Grand potential of free fermions on a two-dimensional net with coordination 4, 5 and 7 at T = 1/2

The infinite net has sites A, B and C in each cell (r₁,r₂). The bonds are A–A(0,1), A–B, A–B(0,−1), A–B(0,1), A–C, A–C(0,−1), B–C(1,0), C–C(0,1) and their translates, where a bare letter means cell 0. Spinless fermions hop with the one-particle matrix h, whose elements are −1 on every bond, with site energies −1 on A, B and 1 on C measured from the chemical potential. With Boltzmann's constant 1, bound W = −1/6 − T ln 2 − Ω, where Ω is the grand potential per site.

Bounds are rounded outwards (lower ones down, upper ones up), and the gaps between them come from the printed numbers.

Over h's eigenvalues ε, Ω = ⟨ε⟩/2 − T⟨ln 2cosh(ε/2T)⟩. So W is the mean of g(x) = (1/2) ln cosh(√x) over the spectrum of x = h². As a sum of T ln(1 + x/ν²) over Matsubara frequencies ν, g has derivatives of alternating sign. The absolute entries of h map the site weights (3, 2, 2) to (19, 13, 14), at most 7 times as much, so x ≤ 49.

Summing the squares in a row of hᵏ gives the diagonal of h²ᵏ.
At A, h²: 8×1² = 8; h⁴: 8² + 2×5² + 4² + 2×3² + 6×2² + 7×1² = 179; h⁶: 32² + 2×27² + 23² + 2×19² + 2×16² + 2×13² + 2×8² + 2×7² + 5² + 2×4² + 6×3² + 10×2² + 4×1² = 4964.
At B, h²: 5×1² = 5; h⁴: 5² + 4² + 2×3² + 4×2² + 10×1² = 85; h⁶: 23² + 2×19² + 15² + 2×11² + 9² + 4×8² + 4×5² + 2×3² + 14×2² + 6×1² = 2235.
At C, h²: 6×1² = 6; h⁴: 6² + 6×2² + 11×1² = 71; h⁶: 2×16² + 2×13² + 9² + 2×8² + 2×7² + 3×5² + 3×4² + 2×3² + 12×2² + 6×1² = 1352.

For k = 0, 1, …, the moments mₖ = ⟨xᵏ⟩ begin 1, 19/3, 335/3, 8551/3, 248983/3, 7670489/3, 243693239/3, 7901499037/3. The means of (49 − x)xᵏ begin 128/3, 596/3, 7864/3, 56672, 4529678/3, 44053574.

A Gauss, Radau or Lobatto rule replaces the spectrum by a few weighted nodes with the same moments up to order K, fixing none, one or both ends of x's range as nodes. The others are the roots of a polynomial that is orthogonal under the weight which vanishes at those ends. The rule integrates a Hermite interpolant of g, whose remainder has one sign, so rules with a node at 0 give lower bounds and the others upper bounds.
K = 1: Lobatto gives (128/147) g(0) + (19/147) g(49), so W ≥ 0.407.
   Gauss gives g(19/3), so W ≤ 0.915.
K = 2: Radau gives (644/1005) g(0) + (361/1005) g(335/19), so W ≥ 0.629.
   Radau gives 0.9622 g(149/32) + (161/4257) g(49) ≈ 0.7110 + 0.1193, so W ≤ 0.831.
K = 3: Lobatto gives 0.5635 g(0) + 0.420513 g(1966/149) + 0.01602 g(49) ≈ 0 + 0.6182 + 0.0505, so W ≥ 0.668.
   Gauss, from the roots of 161x² − 4822x + 12561, gives 0.8573 g(2.882) + 0.1427 g(27.07) ≈ 0.445 + 0.322, so W ≤ 0.767.
K = 4: Radau, from the roots of 12561x² − 466523x + 2572426, gives 0.3967 g(0) + 0.5074 g(6.736) + 0.09589 g(30.41) ≈ 0 + 0.484 + 0.231, so W ≥ 0.715.
   Radau, from the roots of 40711x² − 1067194x + 2467940, gives 0.827613 g(2.563) + 0.167064 g(23.65) + 0.00532331 g(49) ≈ 0.3922 + 0.3483 + 0.0168, so W ≤ 0.758.
K = 5: Lobatto, from the roots of x² − 34.50961x + 170.0798, gives 0.36263 g(0) + 0.526652 g(5.9566) + 0.108999 g(28.553) + 0.00171436 g(49) ≈ 0 + 0.462 + 0.253 + 0.005, so W ≥ 0.720.
   Gauss, from the roots of 1530638x³ − 70880907x² + 733732354x − 1094765473, gives 0.70974 g(1.7894) + 0.21654 g(12.473) + 0.07372 g(32.05) ≈ 0.2524 + 0.3074 + 0.1831, so W ≤ 0.743.

Gaps are relative to the last row's midpoint, W ≈ 0.734, and some odd K are skipped.
K | W ≥ | W ≤ | gap/W
6 | 0.728 | 0.741 | 1.8%
7 | 0.7305 | 0.7369 | 0.87%
8 | 0.7329 | 0.7362 | 0.45%
10 | 0.7338 | 0.7349 | 0.15%
12 | 0.73413 | 0.73444 | 0.042%
14 | 0.734214 | 0.734311 | 0.013%
16 | 0.734237 | 0.734268 | 0.0042%
18 | 0.7342460 | 0.7342555 | 0.0013%
20 | 0.7342492 | 0.7342524 | 0.00044%
These rules and 20 exact moments took 0.2 s. The high-temperature series begins 19/12 − 335/72 + 8551/270 − 604673/2160 ≈ −251.3, with growing terms. Over a range of T, K = 8 gives:
T | W ≥ | W ≤
2 | 0.343415 | 0.343416
1 | 0.543786 | 0.543854
1/2 | 0.7329 | 0.7362
1/4 | 0.860 | 0.880
1/8 | 0.927 | 0.964

Now reverse the hopping's sign on the C–C(0,1) bonds.
At A, h²: 8×1² = 8; h⁴: 8² + 2×5² + 4² + 2×3² + 2×2² + 7×1² = 163; h⁶: 28² + 3×23² + 2×19² + 2×14² + 2×11² + 2×8² + 2×7² + 2×3² + 8×2² + 9×1² = 4012.
At B, h²: 5×1² = 5; h⁴: 5² + 4² + 2×3² + 4×2² + 10×1² = 85; h⁶: 23² + 2×19² + 15² + 3×9² + 2×8² + 2×5² + 2×4² + 10×2² + 10×1² = 1979.
At C, h²: 6×1² = 6; h⁴: 6² + 2×3² + 2×2² + 9×1² = 71; h⁶: 2×14² + 12² + 2×11² + 9² + 2×7² + 4×4² + 10×2² + 11×1² = 1072.
The moments become 1, 19/3, 319/3, 7063/3, 58781, 1565403, …, first differing at m₂. With the same K for both models, it takes K = 6 to prove that this raises Ω, by W ≤ 0.726 against the old bound, W ≥ 0.728.